⁹⁰Rh in the g9/2–d5/2 shell model with a Gaussian force

⁹⁰Rh is modelled as five protons and five neutrons outside an inert ⁸⁰Zr core, in the finite basis of the orbits 0g9/2 and 1d5/2 at ε = 0 and 3 MeV. They interact only through the force v exp(−r₁₂²/b²), for oscillator orbitals of length b, with v = −36, −24, −6 and 15 MeV in triplet-even, singlet-even, triplet-odd and singlet-odd states. Bound the ground-state energy E, the lowest of 1,102,660 levels.

Bounds are rounded outwards (lower ones down, upper ones up). Gaps come from the printed numbers, and each set of other percentages is rounded to sum to 100%, counting any unlisted rest.

Diagonal elements of the interaction V, in MeV:
g9/2–g9/2, J = 0…9: −1.52, −0.67, −0.82, −0.63, −0.45, −0.57, −0.30, −0.74, −0.27, −2.03
g9/2–d5/2, J = 2…7: −0.49, −0.67, −0.37, −0.78, −0.36, −2.00 (T = 0) and −0.98, −0.38, −0.43, −0.18, −0.30, −0.18 (T = 1)
d5/2–d5/2, J = 0…5: −1.29, −0.72, −0.56, −0.77, −0.33, −1.67
Between J = 0 pairs in g9/2, d5/2, V ≈ [−1.52, −0.46; −0.46, −1.29].

Average over all determinants of protons (g9/2)⁵, neutrons (g9/2)⁵. Pair counts times means of the unrounded V, isospin 0 then 1, are 13.75·(−1.1319) + 31.25·(−0.4022) for g9/2–g9/2. With Σε = 0, this centroid gives E ≤ −28.13.

H is the sum over 45 pairs of V + (ε₁ + ε₂)/9, whose lowest eigenvalues, with their (J, T), are at least −2.029 (9, 0), −1.933 (7, 0), −1.717 (0, 1) and −1.358 (5, 0). So E ≥ 45·(−2.029) ≥ −91.31.

Minimizing ⟨H⟩ over two-body density matrices that obey necessary conditions gives a lower bound. Coupled to good angular momentum, the matrix has 44 entries. D, Q and G require ⟨O†O⟩ ≥ 0 for O = aa, a†a† and a†a, and T1 and T2 require ⟨O†O + OO†⟩ ≥ 0 for a†a†a† and a†a†a, in blocks labelled by the rank and isospin of O. Where a row's optimum clearly violates a block not yet imposed, one is named.
conditions | blocks, largest size | E ≥ | gap | violated eigenvalue | time
D | 16, 3 | −91.29 | 882% | G(0, 1): −4.0 | 20 ms
DQ | 32, 3 | −91.29 | 882% | G(0, 1): −4.0 | 30 ms
DG | 36, 4 | −39.51 | 77% | T2(5/2, 1/2): −0.20 | 50 ms
DQG | 52, 4 | −39.51 | 77% | T2(5/2, 1/2): −0.20 | 70 ms
+T1 | 76, 16 | −39.28 | 73% | T2(11/2, 1/2): −0.12 | 0.2 s
+T2 | 103, 50 | −36.81 | 35% | – | 0.9 s
From above, Hartree–Fock (0.2 s) gives −34.07 and diagonalization (1,102,660 states, 320 s) gives −34.56. So −36.81 ≤ E ≤ −34.56 MeV, with the lower bound from the +T2 row, whose own certificate isn't printed. Gaps to that upper bound are shares of 6.43 MeV, the trial state's gain below the centroid.

In the trial state, the DQG certificate's squares make up its gap of 4.95 MeV (G 71%, D 29%). Of its 20 G blocks, these matter most. Listed, from unrounded values, are the lowest eigenvalue at the DQ optimum, the MeV lost if the block is dropped, its squares' value in the trial state, and the main transitions in its leading square.
block | eigenvalue | loss | value | transitions
(0, 1) | −4.00 | 15 | 0.005 | 54% g9/2→g9/2, 46% d5/2→d5/2
(1, 1) | −3.18 | 3.4 | 0.75 | 51% d5/2→d5/2, 49% g9/2→g9/2
(3, 0) | 0.00 | 1.3 | 0.66 | 39% d5/2→g9/2, 32% g9/2→g9/2, 28% d5/2→d5/2
(1, 0) | 0.00 | 0.50 | 0.12 | 71% g9/2→g9/2, 29% d5/2→d5/2
(5, 0) | 0.00 | 0.44 | 0.19 | 82% d5/2→g9/2, 15% g9/2→g9/2
(7, 0) | 0.00 | 0.36 | 0.47 | 65% d5/2→g9/2, 31% g9/2→g9/2
(2, 0) | 0.00 | 0.26 | 0.23 | 82% d5/2→g9/2, 13% g9/2→d5/2
(2, 1) | −1.95 | 0.10 | 0.38 | 43% d5/2→g9/2, 36% g9/2→g9/2, 21% d5/2→d5/2

The orbits' occupations (uncertified), and the number of pairs in the fullest J = 0 isotriplet, with I the total spin:
optimum | g9/2 | d5/2 | pairs | ⟨I²⟩
DQ | 10.00 | <0.001 | <0.001 | 2070.0
DQG | 9.26 | 0.74 | 3.46 | 5.5
+T1 | 9.07 | 0.93 | 3.64 | 3.2
+T2 | 9.58 | 0.42 | 2.61 | 3.1
Hartree–Fock | 9.65 | 0.35 | 1.11 | 62.9
diagonalization | 9.60 | 0.40 | 1.15 | 30.0

With ⟨H⟩ ≤ −34.56 added, the last rung proves that the lowest state has, on average, 8.10 to 10.00 nucleons in g9/2 and 0.00 to 1.90 in d5/2.